Lowest level of a polyomino of 13 squares with free and hard walls

· · · A ·
B C · D E
F G H I J
K L · · M

In the union of these 13 unit squares, a particle has the energy ∫|∇ψ|² + ∮αψ², so that ∂ψ/∂n + αψ = 0 on the boundary. Here α = ∞ (hard, ψ = 0) along the right of C; and α = 0 (free, or Neumann) on every other wall. Bound the lowest eigenvalue λ, in the continuum. How does λ respond to a change of one wall?

Bounds are rounded outwards (lower ones down, upper ones up). Gaps come from the printed bounds.

Along a straight run of squares, the energy per unit probability is at least the lowest level of an interval with the same length and end coefficients.

direction | runs | length | α at the ends | level ≥
along x | A, M | 1 | 0, 0 | 0
along x | BC | 2 | 0, ∞ | 0.6168
along x | DE, KL | 2 | 0, 0 | 0
along x | FGHIJ | 5 | 0, 0 | 0
along y | ADI, BFK, CGL, EJM | 3 | 0, 0 | 0
along y | H | 1 | 0, 0 | 0

No square's two runs are cheaper than A's, so slicing gives only λ ≥ 0.

From above, try a piecewise bilinear ψ with these corner values:

 ·  ·  · 18 18  ·
 2  1  0 17 17 17
 2  2  0 13 16 17
 3  3  5 10 17 18
 3  4  4  · 18 18

Summed over A to M, ∫|∇ψ|² = (6 + 4 + 16 + 60 + 4 + 6 + 70 + 556 + 172 + 12 + 4 + 10 + 4)/6 = 154 and ∫ψ² = (11028 + 112 + 28 + 8958 + 10102 + 228 + 256 + 2026 + 7138 + 10410 + 382 + 580 + 11344)/36 = 5216/3. So λ ≤ 231/2608 ≤ 0.08858.

Hersch's method gives each shared edge its own number p, and adds p∫ψ² over that edge to the energy on one side and −p∫ψ² on the other, which changes nothing in total. Each square then separates into intervals with these Robin coefficients at their ends (α at walls), and λ is at least the lowest square's level. The table gives each interval's two coefficients and its ground state, with rounded constants and coordinates measured within the square, and adds up the exact levels, each rounded down.

square | x ends: ground state | y ends: ground state | level ≥
A | (0, 0): 1 | (0.048, 0): cos(0.217(1−y)) | 0.0472
B | (0, 0.278): cos(0.504x) | (−0.194, 0): cosh(0.455(1−y)) | 0.2540 − 0.2073 = 0.0467
C | (−0.278, ∞): sin(1.37(1−x)) | (−1.184, 0): cosh(1.35(1−y)) | 1.8788 − 1.8317 = 0.0471
D | (0, −0.035): cosh(0.188x) | (0.14, −0.048): cos(0.288y − 0.45) | −0.0355 + 0.0827 = 0.0472
E | (0.035, 0): cos(0.186(1−x)) | (0.012, 0): cos(0.109(1−y)) | 0.0345 + 0.0119 = 0.0464
F | (0, 0.049): cos(0.220x) | (−0.163, 0.194): sinh(0.0248(1−y) + 0.13) | 0.0482 − 0.0007 = 0.0475
G | (−0.049, −0.65): cosh(0.925x − 0.053) | (0.053, 1.184): cos(0.950y − 0.056) | −0.8561 + 0.9029 = 0.0468
H | (0.65, −0.363): sin(0.216x + 0.32) | (0, 0): 1 | 0.0465
I | (0.363, −0.112): cos(0.440x − 0.69) | (0, −0.14): cosh(0.383y) | 0.1939 − 0.1468 = 0.0471
J | (0.112, 0): cos(0.329(1−x)) | (−0.048, −0.012): cosh(0.246(1−y) − 0.049) | 0.1079 − 0.0607 = 0.0472
K | (0, −0.104): cosh(0.328x) | (0, 0.163): cos(0.393y) | −0.1078 + 0.1545 = 0.0467
L | (0.104, 0): cos(0.317(1−x)) | (0, −0.053): cosh(0.232y) | 0.1004 − 0.0540 = 0.0464
M | (0, 0): 1 | (0, 0.048): cos(0.217y) | 0.0472

Hence λ ≥ 0.0464, set by E and L. Subdividing tightens this. Each row below uses the optimal p on its grid for the lower bound, and Rayleigh–Ritz with piecewise biquadratic functions for the upper one. Graded parts grow as 1:3:5:… from both ends.

parts per side | numbers p | functions | lower | upper | gap/upper | time
1 | 15 | 72 | 0.0470 | 0.0741 | 37% | 9 ms
2 equal | 82 | 248 | 0.0533 | 0.0705 | 24% | 30 ms
4 graded | 372 | 912 | 0.0595 | 0.0672 | 11% | 0.1 s
8 graded | 1576 | 3488 | 0.0626 | 0.0659 | 5.0% | 0.2 s
16 graded | 6480 | 13632 | 0.0640 | 0.0654 | 2.1% | 0.7 s

With a single wall changed, the same two methods give these enclosures of λ, for six of the 14 walls.

wall | α | lower | upper
top of E | 0 → ∞ | 0.2389 | 0.2464
left of AD | 0 → ∞ | 0.2619 | 0.2692
right of EJM | 0 → ∞ | 0.2594 | 0.2653
bottom of M | 0 → ∞ | 0.1623 | 0.1658
bottom of KL | 0 → ∞ | 0.0736 | 0.0749
top of BC | 0 → ∞ | 0.0680 | 0.0696